Exactly solvable pieces for the mixed-spin (3/2, 2) Heisenberg model on the bond-decorated fluorite net, J = (1, 1)

Spins 3/2 (A and B sites) and 2 (C sites) sit on the infinite fluorite net with an extra site on every bond. Its 3D cell has eleven sites (A, B1, B2, C1 to C8), and C7(0,0,−1) is C7 shifted by (0,0,−1) cells. Each cell's 16 bonds form two symmetry classes:
class 1, J₁ = 1: A–C1, A–C2, A–C3, A–C4, A–C5, A–C6, A–C7(0,0,−1), A–C8 (making eight-arm stars)
class 2, J₂ = 1: B1–C2, B1–C4(0,−1,0), B1–C7, B1–C8(−1,0,0), B2–C1(0,0,−1), B2–C3, B2–C5(1,0,0), B2–C6(0,1,0) (making four-arm stars)
H = Σ J Sᵢ·Sⱼ counts each bond once, with ħ = 1. Bound the ground-state energy per site, e.

Decimal bounds are rounded outwards (lower ones down, upper ones up). Gaps and percentages come from the printed numbers.

Let cₖ be the mean of ⟨S·S⟩ over class k. The classes have 8/11 and 8/11 bonds per site, so e = (8/11)c₁ + (8/11)c₂. An operator inequality on a small piece, averaged over its symmetry copies, constrains c₁ and c₂ in any state. Minimizing e under such constraints gives a lower bound. A piece's sites are numbered as listed, and a sum of spins shares its letter with its quantum number.

Single bonds allow −9/2 ≤ c₁, c₂ ≤ 3 for spins 3/2 and 2, so e ≥ −72/11, with the optimum c = (−9/2, −9/2).

Stars.
(a) On the four-arm star {B1, C2, C7, C4(0,−1,0), C8(−1,0,0)}, K = S₂+S₃+S₄+S₅ and T = S₁+K give S₁·K = (1/2)T(T+1) − (1/2)K(K+1) − 15/8, with minimum −27/2 at (K, T) = (8, 13/2) (next −12 at (7, 11/2), then −21/2 at (6, 9/2)). Its four bonds of class 2 give 4c₂ ≥ −27/2, which the last optimum's −18 violates.
(b) On the eight-arm star {A, C1, C2, C3, C4, C5, C6, C8, C7(0,0,−1)}, K = S₂+…+S₉ and T = S₁+K give S₁·K = (1/2)T(T+1) − (1/2)K(K+1) − 15/8, with minimum −51/2 at (K, T) = (16, 29/2) (next −24 at (15, 27/2), then −45/2 at (14, 25/2)). Its eight bonds of class 1 give 8c₁ ≥ −51/2, which the last optimum's −36 violates.
By (a) and (b), e = (2/11)(4c₂) + (1/11)(8c₁) ≥ −27/11 − 51/22 = −105/22, now at c = (−51/16, −27/8).

Trial states give upper bounds.
Put C1, C2, C3, C4, C5, C6, C7 and C8 down and A, B1 and B2 up in every cell. Then 8 of 8 and 8 of 8 bonds are antiparallel, so c = (−3, −3) and e ≤ −48/11 < −4.3636.
On each antiparallel bond, with i up and j down, now apply exp(−2iθ SˣᵢSʸⱼ), and write s = sin θ, u = cos θ. These gates commute, and a partner of spin S shortens a site's mean spin by u^(2S). Summing 2S over a site's partners gives m = 32 (A), 16 (B1, B2) and 6 (C1, C2, C3, C4, C5, C6, C7, C8). With g = uᵐ⁻¹, a gated bond's ⟨S·S⟩ is multiplied by gᵢgⱼ + s(gᵢ + gⱼ):
  c₁ = −3u³⁶ − 3su⁵ − 3su³¹
  c₂ = −3u²⁰ − 3su⁵ − 3su¹⁵
At s = 0.07, c ≈ (−3.1482, −3.2660) and e ≤ −4.6648.

Each row keeps the pieces above it, except in the last column. Gaps run from the exact fractions above to the −4.6648 of the gated state, relative to its magnitude.
pieces added | inequalities kept for these pieces (the strongest for each left side) | e ≥ | gap | e ≥ from these and single bonds
single bonds | 4 | −6.5455 | 40% | −6.5455
stars | 3 | −4.7728 | 2.3% | −4.7728
Of the inequalities kept in all rows together, one isn't printed above, as no bound in the table needs it.

So −4.7728 ≤ e ≤ −4.6648. The gated state leaves slack 0.4360 in (a) and 0.3144 in (b). Multiplied by 2/11 and 1/11, that is 73% and 26% of the gap of 0.1080 (99% in all, owing to rounding). With e ≤ −4.6648, the inequalities above force −3.188 ≤ c₁ ≤ −3.039; −3.375 ≤ c₂ ≤ −3.226. Separable pairs have c₁ ≥ −3 and c₂ ≥ −3, so there are entangled bonds in classes 1 and 2.